Three qubits on a triangle with XY exchange, and one mode with tilted coupling

With Pauli matrices X, Y, Z and an untruncated oscillator a, in units of a's quantum,
H = Z₁ + Z₂ + Z₃ − 0.5(X₁X₂ + Y₁Y₂ + X₁X₃ + Y₁Y₃ + X₂X₃ + Y₂Y₃) + a†a + (0.4(X₁ + X₂ + X₃) + 0.2(Z₁ + Z₂ + Z₃))(a + a†).
Bound the ground energy E from below, by sums of squares and by constraints on the ground state's moments.

Bounds are rounded outwards (lower ones down, upper ones up). Gaps and percentages come from the printed numbers.

H is real and commutes with permutations of the qubits. A Ritz state with up to 16 quanta gives E ≤ −4.55978506, which is S ≈ 1.56 below the uncoupled level at −3.000. Dropping the square A†A with A = 0.4(X₁ + X₂ + X₃) + 0.2(Z₁ + Z₂ + Z₃) + a leaves −0.6 + Z₁ + Z₂ + Z₃ − 0.82(X₁X₂ + X₁X₃ + X₂X₃) − 0.16(X₁Z₂ + Z₁X₂ + X₁Z₃ + Z₁X₃ + X₂Z₃ + Z₂X₃) − 0.5(Y₁Y₂ + Y₁Y₃ + Y₂Y₃) − 0.08(Z₁Z₂ + Z₁Z₃ + Z₂Z₃), so E ≥ −4.6431, a gap of 0.053 S.

Any other squares A†A may be dropped too, if what remains acts on the qubits alone. Letting A combine a, a† and qubit operators of the same symmetry gives −4.5637, closing 95% of that gap. Further terms in A, the best pair first, with the runners-up in brackets:
X₁X₂X₃a and X₁X₂X₃a†: −4.5620, 97% closed (in their place, the pair with (Y₁Y₂a + Y₁Y₃a + Y₂Y₃a) would reach about −4.5621 and that with (X₁X₂a + X₁X₃a + X₂X₃a) −4.5629).
(X₁a + X₂a + X₃a) and (X₁a† + X₂a† + X₃a†): −4.5614, 98% closed (in their place, the pair with (X₁X₂a + X₁X₃a + X₂X₃a) would reach about −4.5614 and that with (Z₁Z₂a + Z₁Z₃a + Z₂Z₃a) −4.5615).
(Z₁Z₂a + Z₁Z₃a + Z₂Z₃a) and (Z₁Z₂a† + Z₁Z₃a† + Z₂Z₃a†): −4.559852, 99.9% closed (in their place, the pair with (Y₁Y₂a + Y₁Y₃a + Y₂Y₃a) would reach about −4.559931 and that with Z₁Z₂Z₃a −4.560293).

Allowing every A that is linear in the oscillator is the same as minimizing ⟨H⟩ over moments of degree 2 with all ⟨A†A⟩ ≥ 0, and gives −4.55978562. An eigenstate also has ⟨[H, O]⟩ = 0.
A ground state has ⟨O†[H, O]⟩ ≥ 0 as well, since O cannot lower its energy. One case limits the fourth moment:
O = a²: ⟨0.8(X₁a†²a + X₂a†²a + X₃a†²a) + 0.4(Z₁a†²a + Z₂a†²a + Z₃a†²a) + 2a†²a²⟩ ≤ 0.

In the table O runs over the products whose commutator fits the degree, and ⟨Oᵢ†[H, Oⱼ]⟩ is a positive matrix. A row keeps the bound from a subset of its constraints if that came out higher.
constraints | moments | lower bound | gap/S | time
degree 2: squares | 65 | −4.55978562 | 3.6e-7 | 20 ms
and [H, O] | 65 | −4.55978531 | 1.6e-7 | 20 ms
and O†[H, O] | 65 | −4.55978531* | 1.6e-7 | 0.1 s
degree 4: squares alone | 158 | −4.55978562 | 3.6e-7 | 0.1 s
and O†[H, O] for O = a² | 158 | −4.55978561 | 3.5e-7 | 0.1 s
and [H, O] | 158 | −4.55978512 | 3.8e-8 | 0.1 s
and O†[H, O] | 158 | −4.55978512* | 3.8e-8 | 4 s
*Proved, but the solver was too inaccurate to tell whether these constraints give more.
Squares of degree 4 alone gain nothing, as their quartic terms cannot cancel. The solver's residuals are bounded with the ground state's ‖aᵏψ‖ ≤ 1.8ᵏ, which follows from taking those powers for O. Maximizing ⟨H⟩ under the last row's constraints gives E ≤ −4.5561 with no trial state.

With ⟨H⟩ held below the Ritz bound, the sixth row encloses these moments of the equal mixture of ground states:
moment | first row's optimum (uncertified) | proved
⟨Z₁⟩ | −0.626 | [−0.6260, −0.6259]
⟨X₁X₂⟩ | 0.559 | [0.5589, 0.5590]
⟨Y₁Y₂⟩ | 0.102 | [0.1018, 0.1019]
⟨X₁a⟩ | −1.004 | [−1.0038, −1.0037]
⟨Z₁a⟩ | −0.798 | [−0.7979, −0.7978]
⟨a²⟩ | 1.683 | [1.6831, 1.6832]
⟨a†a⟩ | 1.676 | [1.6755, 1.6757]